Is the CCSD density matrix that of any state? H₂NBr with N–Br at 3.8 Å, (6e, 6o)

The model geometry is Cs, with these bond lengths in Å: N–Br 1.89; each N–H 1.02. Angles: H1–N–H2 105°, H1–N–Br 104°. From there N–Br is set to 3.8 Å, the pieces moving rigidly. H is the Coulomb Hamiltonian of 6 electrons in the 6 natural orbitals of a ¹A′ CASSCF/cc-pVDZ solution, with 19 inner orbitals (14 a′, 5 a″) kept full. This finite model is defined by its integrals in double precision, and its lower bounds say nothing about the continuum.

Orbitals (Cs labels; main atomic weights):
1 (a′): σ(N–H); N 2p 53%, H 1s 35%
2 (a″): σ(N–H); N 2p 59%, H 1s 40%
3 (a′): σ(N–Br); Br 4p 51%, N 2p 49%
4 (a′): σ*(N–Br); N 2p 51%, Br 4p 49%
5 (a′): σ*(N–H); H 1s 55%, N 2p 19%
6 (a″): σ*(N–H); H 1s 58%, N 2p 37%

The determinant Φ with occupations |222000⟩ lies at −2627.7383 hartree. E is H's lowest singlet eigenvalue, in millihartree (mEh) from there, and −E will be called the correlation energy. Which positivity conditions do the CCSD moments break, and does that take the CCSD energy below E?

Energy bounds are rounded outwards (lower ones down, upper ones up), and the Hartree–Fock, MP2, CCSD and CCSD(T) energies towards E. The bounds' gaps, and the percentages that follow, come from the printed numbers.

⟨H⟩ is linear in the one- and two-electron density matrices (the moments), so its minimum under conditions that every state obeys is a lower bound, here certified in interval arithmetic. The minimizing moments are called the optimum. With annihilators a, occupations n = a†a and their total N, ⟨B†B⟩ ≥ 0 for any linear combination B of monomials aa (D), a†a† (Q) or a†a (G). For aaa (T1) or a†aa (T2), the three-electron terms cancel in ⟨B†B + BB†⟩ ≥ 0. The moments are spin-invariant, and obey the sum rules ⟨X(N − 6)⟩ = ⟨XS_z⟩ = 0 for X = 1 or a†a.

Full CI (95 ¹A′ functions) gives a state Ψ with the leading weights |222000⟩ 0.547, |220200⟩ 0.429, |112011⟩ 0.0050, |110211⟩ 0.0040, |202002⟩ 0.0030, |022020⟩ 0.0027. Ψ proves E ≤ −237.335 and is numerically exact, so a lower bound's gap to that is its own slack. MP2, CCSD (iterated from the CISD amplitudes) and CCSD(T) are floating-point values for the same H, on the restricted Hartree–Fock solution that Φ relaxes to. Its HOMO–LUMO gap is 0.17 hartree. In mEh from Φ, it lies at −13.352, MP2 at −180.006, CCSD at −236.604 and CCSD(T) at −245.839.

The CCSD moments are symmetrized matrix elements between its left (Λ) and right states. They obey the sum rules and give its energy, but since the two states differ, squares need not be positive. Like the optima, they are uncertified. In this selection, n with no arrow counts both spins, and S is an orbital's spin.
rounded mean of | Ψ | CCSD | DQG+T1+T2 | DQG
n₁ | 1.978 | 1.978 | 1.978 | 1.974
n₂ | 1.976 | 1.976 | 1.976 | 1.974
n₃ | 1.120 | 1.093 | 1.121 | 1.122
n₄ | 0.880 | 0.907 | 0.879 | 0.878
n₅ | 0.024 | 0.024 | 0.024 | 0.026
n₆ | 0.022 | 0.022 | 0.022 | 0.026
a†₄↑a†₄↓a₃↓a₃↑ | −0.495 | −0.496 | −0.495 | −0.496
a†₆↑a†₆↓a₂↓a₂↑ | −0.074 | −0.074 | −0.074 | −0.081
a†₅↑a†₅↓a₁↓a₁↑ | −0.070 | −0.071 | −0.070 | −0.078
S₁·S₂ | −0.006 | −0.006 | −0.006 | −0.008

An eigenvalue is the least value of a condition's mean square over B with coefficients of norm 1. For the CCSD moments:
condition | eigenvalue | its operator B
D | −0.00099 | 0.57 a₄↓a₃↑ − 0.57 a₄↑a₃↓ − 0.42 a₄↓a₄↑ − 0.41 a₃↓a₃↑ + …
Q | −0.00099 | 0.57 a†₃↑a†₄↓ − 0.57 a†₃↓a†₄↑ + 0.42 a†₃↑a†₃↓ + 0.41 a†₄↑a†₄↓ + …
G | −0.0026 | 0.37 a†₂↑a₆↑ + 0.37 a†₂↓a₆↓ + 0.35 a†₁↑a₅↑ + 0.35 a†₁↓a₅↓ − 0.35 a†₃↑a₄↑ + …
T1 | −0.0015 | 0.65 a₅↑a₄↓a₃↑ − 0.38 a₅↑a₄↑a₃↓ − 0.37 a₄↓a₄↑a₁↑ − 0.32 a₃↓a₃↑a₁↑ − 0.26 a₅↓a₄↑a₃↑ + …
T2 | −0.0087 | 0.60 a†₃↓a₄↓a₄↑ − 0.45 n₄↓a₃↑ − 0.43 n₄↑a₃↑ + 0.33 n₃↓a₃↑ − 0.18 n₅↓a₃↑ + …

CCSD violates D, for example on orbitals 3 [σ(N–Br)] and 4 [σ*(N–Br)]. Take B₁ = a₃↓a₃↑, B₂ = a₄↓a₃↑ and B₃ = a₄↑a₃↓.
rounded mean of | Ψ | CCSD
B₁†B₁ = n₃↑n₃↓ | 0.55855 | 0.54438
B₂†B₂ = n₃↑n₄↓ | 0.00056 | 0.00057
B₃†B₃ = n₃↓n₄↑ | 0.00056 | 0.00057
B₁†B₂ = n₃↑a†₃↓a₄↓ | 0.00043 | 0.01151
B₁†B₃ = −n₃↓a†₃↑a₄↑ | −0.00043 | −0.01151
B₂†B₃ = a†₃↑a†₄↓a₄↑a₃↓ | 0.00047 | 0.00072
For B = B₁ − 14B₂ + 14B₃, the last column gives ⟨B†B⟩ = 0.54438 + 196×0.00057 + 196×0.00057 − 28×0.01151 − 28×0.01151 − 392×0.00072 = −0.15898, against 0.56975 in Ψ.

CCSD violates Q, for example on orbitals 3 [σ(N–Br)] and 4 [σ*(N–Br)]. Take B₁ = a†₄↑a†₄↓, B₂ = a†₃↑a†₄↓ and B₃ = a†₃↓a†₄↑.
rounded mean of | Ψ | CCSD
B₁†B₁ = (1−n₄↑)(1−n₄↓) = 1 − n₄↑ − n₄↓ + n₄↑n₄↓ | 0.55855 | 0.54439
B₂†B₂ = (1−n₃↑)(1−n₄↓) = 1 − n₃↑ − n₄↓ + n₃↑n₄↓ | 0.00055 | 0.00058
B₃†B₃ = (1−n₃↓)(1−n₄↑) = 1 − n₃↓ − n₄↑ + n₃↓n₄↑ | 0.00055 | 0.00058
B₁†B₂ = −(1 − n₄↓)a†₃↑a₄↑ | −0.00043 | −0.01151
B₁†B₃ = (1 − n₄↑)a†₃↓a₄↓ | 0.00043 | 0.01151
B₂†B₃ = a₄↓a₃↑a†₃↓a†₄↑ = a†₃↓a†₄↑a₄↓a₃↑ | 0.00047 | 0.00072
For B = B₁ + 14B₂ − 14B₃, the last column gives ⟨B†B⟩ = 0.54439 + 196×0.00058 + 196×0.00058 − 28×0.01151 − 28×0.01151 − 392×0.00072 = −0.15505, against 0.56583 in Ψ.

CCSD violates G, for example on orbitals 1 [σ(N–H)], 3 [σ(N–Br)], 4 [σ*(N–Br)] and 5 [σ*(N–H)]. Take B₁ = a†₄↑a₁↑, B₂ = a†₄↓a₁↓ and B₃ = a†₃↑a₅↑.
rounded mean of | Ψ | CCSD
B₁†B₁ = n₁↑(1−n₄↑) = n₁↑ − n₁↑n₄↑ | 0.5543 | 0.5360
B₂†B₂ = n₁↓(1−n₄↓) = n₁↓ − n₁↓n₄↓ | 0.5543 | 0.5360
B₃†B₃ = (1−n₃↑)n₅↑ = n₅↑ − n₃↑n₅↑ | 0.0056 | 0.0009
B₁†B₂ = a†₁↑a₄↑a†₄↓a₁↓ = −a†₁↑a†₄↓a₄↑a₁↓ | 0.0005 | 0.0010
B₁†B₃ = a†₁↑a₄↑a†₃↑a₅↑ = a†₁↑a†₃↑a₅↑a₄↑ | −0.0078 | −0.0142
B₂†B₃ = a†₁↓a₄↓a†₃↑a₅↑ = a†₁↓a†₃↑a₅↑a₄↓ | −0.0208 | −0.0221
For B = B₁ + B₂ + 24B₃, the last column gives ⟨B†B⟩ = 0.5360 + 0.5360 + 576×0.0009 + 2×0.0010 − 48×0.0142 − 48×0.0221 = −0.1500, against 2.9624 in Ψ.

CCSD violates T1, for example on orbitals 1 [σ(N–H)], 3 [σ(N–Br)] and 4 [σ*(N–Br)]. Take B₁ = a₃↓a₃↑a₁↑, B₂ = a₄↓a₃↑a₁↑ and B₃ = a₄↑a₃↓a₁↑ (braces are anticommutators).
rounded mean of | Ψ | CCSD
{B₁†, B₁} = n₁↑n₃↑n₃↓ + (1−n₁↑)(1−n₃↑)(1−n₃↓) = 1 − n₁↑ − n₃↑ − n₃↓ + n₁↑n₃↑ + n₁↑n₃↓ + n₃↑n₃↓ | 0.5575 | 0.5341
{B₂†, B₂} = n₁↑n₃↑n₄↓ + (1−n₁↑)(1−n₃↑)(1−n₄↓) | 0.0004 | 0.0007
{B₃†, B₃} = n₁↑n₃↓n₄↑ + (1−n₁↑)(1−n₃↓)(1−n₄↑) | 0.0007 | 0.0004
{B₁†, B₂} = [n₁↑n₃↑ − (1−n₁↑)(1−n₃↑)]a†₃↓a₄↓ = −(1 − n₁↑ − n₃↑)a†₃↓a₄↓ | 0.0004 | 0.0116
{B₁†, B₃} = −[n₁↑n₃↓ − (1−n₁↑)(1−n₃↓)]a†₃↑a₄↑ = (1 − n₁↑ − n₃↓)a†₃↑a₄↑ | −0.0005 | −0.0115
{B₂†, B₃} = [n₁↑ + (1−n₁↑)]a†₃↑a†₄↓a₄↑a₃↓ = a†₃↑a†₄↓a₄↑a₃↓ | 0.0005 | 0.0007
For B = B₁ − 13B₂ + 15B₃, the last column gives ⟨B†B + BB†⟩ = 0.5341 + 169×0.0007 + 225×0.0004 − 26×0.0116 − 30×0.0115 − 390×0.0007 = −0.1772, against 0.5622 in Ψ.

CCSD violates T2, for example on orbitals 2 [σ(N–H)], 3 [σ(N–Br)] and 4 [σ*(N–Br)]. Take B₁ = a†₃↓a₄↓a₄↑, B₂ = n₂↑a₃↑ and B₃ = n₄↓a₃↑, with {B₁†, B₂} = 0.
rounded mean of | Ψ | CCSD
{B₁†, B₁} = (1−n₃↓)n₄↑n₄↓ + n₃↓(1−n₄↑)(1−n₄↓) = n₃↓ − n₃↓n₄↑ − n₃↓n₄↓ + n₄↑n₄↓ | 0.9968 | 0.9963
{B₂†, B₂} = n₂↑n₃↑ + n₂↑(1−n₃↑) | 0.9881 | 0.9881
{B₃†, B₃} = n₃↑n₄↓ + (1−n₃↑)n₄↓ | 0.4399 | 0.4537
{B₁†, B₃} = a†₄↓a₄↓a₃↑a†₄↑a†₄↓a₃↓ = −a†₄↑a†₄↓a₃↓a₃↑ | 0.4948 | 0.4962
{B₂†, B₃} = n₂↑n₃↑n₄↓ + n₂↑(1−n₃↑)n₄↓ = n₂↑n₄↓ | 0.4347 | 0.4539
For B = 8B₁ + 7B₂ − 16B₃, the last column gives ⟨B†B + BB†⟩ = 64×0.9963 + 49×0.9881 + 256×0.4537 − 256×0.4962 − 224×0.4539 = −0.3735, against 0.7849 in Ψ.

The lower bounds L are:
conditions | L | gap over −E | seconds
DQ | −542.752 | 129% | 0.04
DQG | −243.024 | 2.4% | 0.09
DQG+T1 | −237.934 | 0.25% | 0.1
DQG+T1+T2 | −237.416 | 0.034% | 0.6
Each comes with an identity ⟨H⟩ − L = a sum of squares, which holds for any moments that obey the sum rules. Split by condition, the certificates found give, in mEh:
certificate | moments | D | Q | G | T1 | T2 | rounding | ⟨H⟩ − L
DQ | Ψ | 133.743 | 171.674 | – | – | – | 0.000 | 305.417
DQ | CCSD | 133.993 | 172.156 | – | – | – | −0.001 | 306.148
DQG | Ψ | 0.664 | 0.554 | 4.470 | – | – | 0.001 | 5.689
DQG | CCSD | 0.695 | 0.378 | 5.347 | – | – | 0.000 | 6.420
DQG+T1 | Ψ | 0.008 | 0.023 | 0.321 | 0.247 | – | 0.000 | 0.599
DQG+T1 | CCSD | −0.040 | 0.026 | 1.114 | 0.231 | – | −0.001 | 1.330
DQG+T1+T2 | Ψ | 0.005 | 0.002 | 0.047 | 0.001 | 0.026 | 0.000 | 0.081
DQG+T1+T2 | CCSD | −0.020 | 0.014 | 0.362 | 0.000 | 0.456 | 0.000 | 0.812

CCSD is at least 0.731 mEh above E (about 0.31% of −E), although no state has its moments. DQG already shows that CCSD(T) is below E, and DQG+T1+T2 puts it at least 8.423 mEh below (about 3.5% of −E). MP2 is at least 57.329 mEh above E (about 24% of −E).